Energy bounds for the spin-½ XX–Heisenberg chain with correlated random bonds

An infinite chain has spins Sₙ of length ½ (ħ = 1). A bond of type A adds SˣₙSˣₙ₊₁ + SʸₙSʸₙ₊₁ to H, and one of type B adds 0.5 Sₙ·Sₙ₊₁. The letters form a Markov chain: A follows A with probability 1/2, and follows B with probability 1/4. Bound the ground-state energy per site, e.

Bounds are rounded outwards (lower ones down, upper ones up). Gaps and percentages come from the printed numbers.

A and B have frequencies 1/3 and 2/3. Share each term equally among the windows of three spins that hold it. H is the sum of the windows' operators, so e is at least the mean of their lowest levels.

bonds | frequency | operator | lowest level
AA | 1/6 | 0.5 (Sˣ₁Sˣ₂ + Sʸ₁Sʸ₂) + 0.5 (Sˣ₂Sˣ₃ + Sʸ₂Sʸ₃) | −√2/4 ≈ −0.3536
AB | 1/6 | 0.5 (Sˣ₁Sˣ₂ + Sʸ₁Sʸ₂) + 0.25 S₂·S₃ | −0.3004
BA | 1/6 | 0.25 S₁·S₂ + 0.5 (Sˣ₂Sˣ₃ + Sʸ₂Sʸ₃) | −0.3004
BB | 1/2 | 0.25 S₁·S₂ + 0.25 S₂·S₃ | −0.25

So e ≥ −0.2841.

From above, cut the chain into blocks in symmetrized ground states, so that cut bonds average to zero. For example, open blocks have ground energies −0.500 for A, −0.375 for B, −1.118 for AAA, −0.995 for AAB, −1.046 for ABA, −0.925 for ABB, −0.873 for BAB and −0.808 for BBB. Cuts chosen from left to right, each after seeing the bonds of the longest allowed block and the next bond, give e ≤ −0.208 for blocks of up to 2 spins, −0.229 for 4, −0.237 for 6, −0.241 for 8 and −0.243 for 10.

In the optimized lower bounds below, each window may pass to the next any operator on their common spins, which can beat the shares printed above. A gap is the distance to −0.243, as a fraction of |e| ≈ 0.243.

spins | words | equal shares | gap | optimized | gap | time
3 | 4 | −0.2841 | 17% | −0.2841 | 17% | 0.08 s
4 | 8 | −0.304 | 25% | −0.283 | 16% | 0.3 s
5 | 16 | −0.274 | 13% | −0.266 | 9.5% | 1 s
6 | 32 | −0.283 | 16% | −0.266 | 9.5% | 12 s

Hence −0.266 ≤ e ≤ −0.243. The lower bound comes from the optimized windows of five spins in this table, by a separate certificate that is not printed. As an uncertified estimate, a matrix-product state on a typical sample of 1500 bonds has −0.253 per site, which suggests that roughly 43% of this gap is the upper bound's.